Whole electrons as constraints: triplet SF⁺ as its bond stretches, (8e, 6o)

The bond length is set to r = 1.53, 2.6, 3.1 and 3.8 Å. At each point H is the Coulomb Hamiltonian of 8 electrons in the 6 active orbitals of a ³B₁ CASSCF/cc-pVDZ solution, with 8 inner orbitals (6 a₁, 1 b₁, 1 b₂) kept full. The orbitals are instead those of ³A₂ at 1.53 and 2.6 Å. This finite model is defined by its integrals in double precision, and its lower bounds say nothing about the continuum.

The active orbitals are rotated to diagonalize their Löwdin population on one side of the bond, A (F), assigned to A if that exceeds ½, and made natural within each side. At 3.8 Å, A has orbitals 1, 2 and 3 of these (C2v labels):
1 (b₁): F 2pπ
2 (a₁): F 2pσ
3 (b₂): F 2pπ
4 (a₁): S 3pσ
5 (b₁): S 3pπ
6 (b₂): S 3pπ

E(r) is H's lowest triplet eigenvalue, in millihartree (mEh) from −496.600 hartree, and the stretching energy is E(3.8 Å) − E(1.53 Å). Do the density-matrix lower bounds share out fractions of an electron, and what does it buy to forbid that?

Energy bounds are rounded outwards (lower ones down, upper ones up). The gaps and percentages that follow come from the printed numbers, and are rounded up where marked ≤.

⟨H⟩ is linear in the one- and two-electron density matrices (the moments), so its minimum under conditions that every state obeys is a lower bound, here certified in interval arithmetic. The minimizing moments are called the optimum. With annihilators a, occupations n = a†a and their total N, ⟨B†B⟩ ≥ 0 for any linear combination B of monomials aa (D), a†a† (Q) or a†a (G). For aaa (T1) or a†aa (T2), the three-electron terms cancel in ⟨B†B + BB†⟩ ≥ 0. With S_z = S = 1, the sum rules are ⟨X(N↑ − 5)⟩ = ⟨X(N↓ − 3)⟩ = ⟨XS₊⟩ = 0 for X = 1 or a†a.

A count K, meaning a sum of occupations with integer coefficients, has integer eigenvalues, so ⟨(K − j)(K − j − 1)⟩ ≥ 0 for every whole j. This cut is linear in the moments. It says that if ⟨K⟩ has the fractional part f, then K's variance is at least f(1 − f), where G only asks for 0.

Full CI gives a numerically exact trial state Ψ, and a stretching energy of 68.289 mEh. Each lower bound below is followed by its gap to the trial energy, as a share of that. N_A counts the active electrons on A, and is listed by its mean and variance (rounded and uncertified). A ! marks a variance that no state could have.
r | E ≤ | N_A in Ψ | E ≥ by DQG | its N_A | E ≥ by DQG+T1+T2 | its N_A
1.53 Å | 0.084 | 5.049, 0.437 | −0.579 (0.97%) | 5.045, 0.434 | 0.049 (0.051%) | 5.048, 0.437
2.6 Å | 70.262 | 4.996, 0.026 | 69.889 (0.55%) | 4.983, 0.027 | 70.261 (≤ 0.0015%) | 4.996, 0.027
3.1 Å | 67.128 | 4.996, 0.004 | 66.945 (0.27%) | 4.969, 0.004 ! | 67.127 (≤ 0.0015%) | 4.996, 0.004
3.8 Å | 68.373 | 5.000, 0.000 | 66.03 (3.4%) | 4.916, 0.002 ! | 68.372 (≤ 0.0015%) | 5.000, 0.000
So at 3.8 Å, DQG shares the charge between the sides as no state or mixture of states could.

At 3.8 Å, Ψ has the leading weights |221111⟩ 0.9997, |211211⟩ 0.0003 (digits are occupations), and the mean occupations 2.00, 2.00, 1.00, 1.00, 1.00, 1.00. The DQG optimum has 1.60, 2.00, 1.32, 1.04, 1.02, 1.02. A search over coefficients 0 and ±1 now adds, one at a time, cuts that are violated by over 0.001 (n with no arrow counts both spins). Each line describes the optimum under the cuts above it, only the first few are shown, and a sum marked ≈ was taken before rounding. From DQG, each line's cut is the best of up to six tried, except an opening one for N_A.

From DQG, where E ≥ 66.03:
K = N_A = n₁ + n₂ + n₃ has the mean 1.596 + 2.000 + 1.321 ≈ 4.916 and, from its terms' variances and covariances, the variance 0.241 + 0.000 + 0.218 + 2(0.000 − 0.229 + 0.000) ≈ 0.002, below 0.916×0.084 = 0.077 (in Ψ, 5.000 and 0.000). Imposing ⟨(K − 4)(K − 5)⟩ ≥ 0 gives E ≥ 68.372, with 99.96% of the gap closed.

At 2.6 Å, the orbitals are 1 [F 2pπ, b₁], 2 [F 2pπ, b₂], 3 [F 2pσ, a₁], 4 [S 3pπ, b₁], 5 [S 3pπ, b₂] and 6 [S 3pσ, a₁], with the first 3 on A. Ψ has the leading weights |221111⟩ 0.972, |220112⟩ 0.013, |222110⟩ 0.011, |121211⟩ 0.00095, and the mean occupations 2.00, 2.00, 1.00, 1.00, 1.00, 1.00. The DQG optimum has 1.95, 1.95, 1.08, 1.01, 1.01, 1.01.

From DQG, where E ≥ 69.889:
K = n₄ + n₅ has the mean 2.0103 and the variance 0.0084, below 0.0103×0.9897 = 0.0102 (in Ψ, 2.0032 and 0.0032). Imposing ⟨(K − 2)(K − 3)⟩ ≥ 0 gives E ≥ 69.900, with 2.9% of the gap closed.
K = n₁↓ + n₄ − n₅ has the mean 0.9836 and the variance 0.0126, below 0.9836×0.0164 = 0.0161 (in Ψ, 0.9983 and 0.0018). Imposing ⟨K(K − 1)⟩ ≥ 0 gives E ≥ 69.903, with 3.8% of the gap closed so far.

The lower bounds after a few rounds of such cuts, with the share of each gap that the cut for N_A alone closes, and that all of them close (– if the search found none violated by over 0.001 at the start, or there was no gap):
r | DQG and cuts | N_A alone | all cuts | DQG+T1+T2 and cuts | N_A alone | all cuts
1.53 Å | −0.579 (0.97%) | – | – | 0.049 (0.051%) | – | –
2.6 Å | 69.903 (0.53%) | – | 3.8% | 70.261 (≤ 0.0015%) | – | –
3.1 Å | 67.120 (0.012%) | 96% (E ≥ 67.120) | 96% | 67.127 (≤ 0.0015%) | – | –
3.8 Å | 68.372 (≤ 0.0015%) | 99.96% (E ≥ 68.372) | 99.96% | 68.372 (≤ 0.0015%) | – | –

In this orbital space the stretching energy is at least 66.03 − 0.084 = 65.946 mEh by DQG, and at least 68.372 − 0.084 = 68.288 by DQG+T1+T2.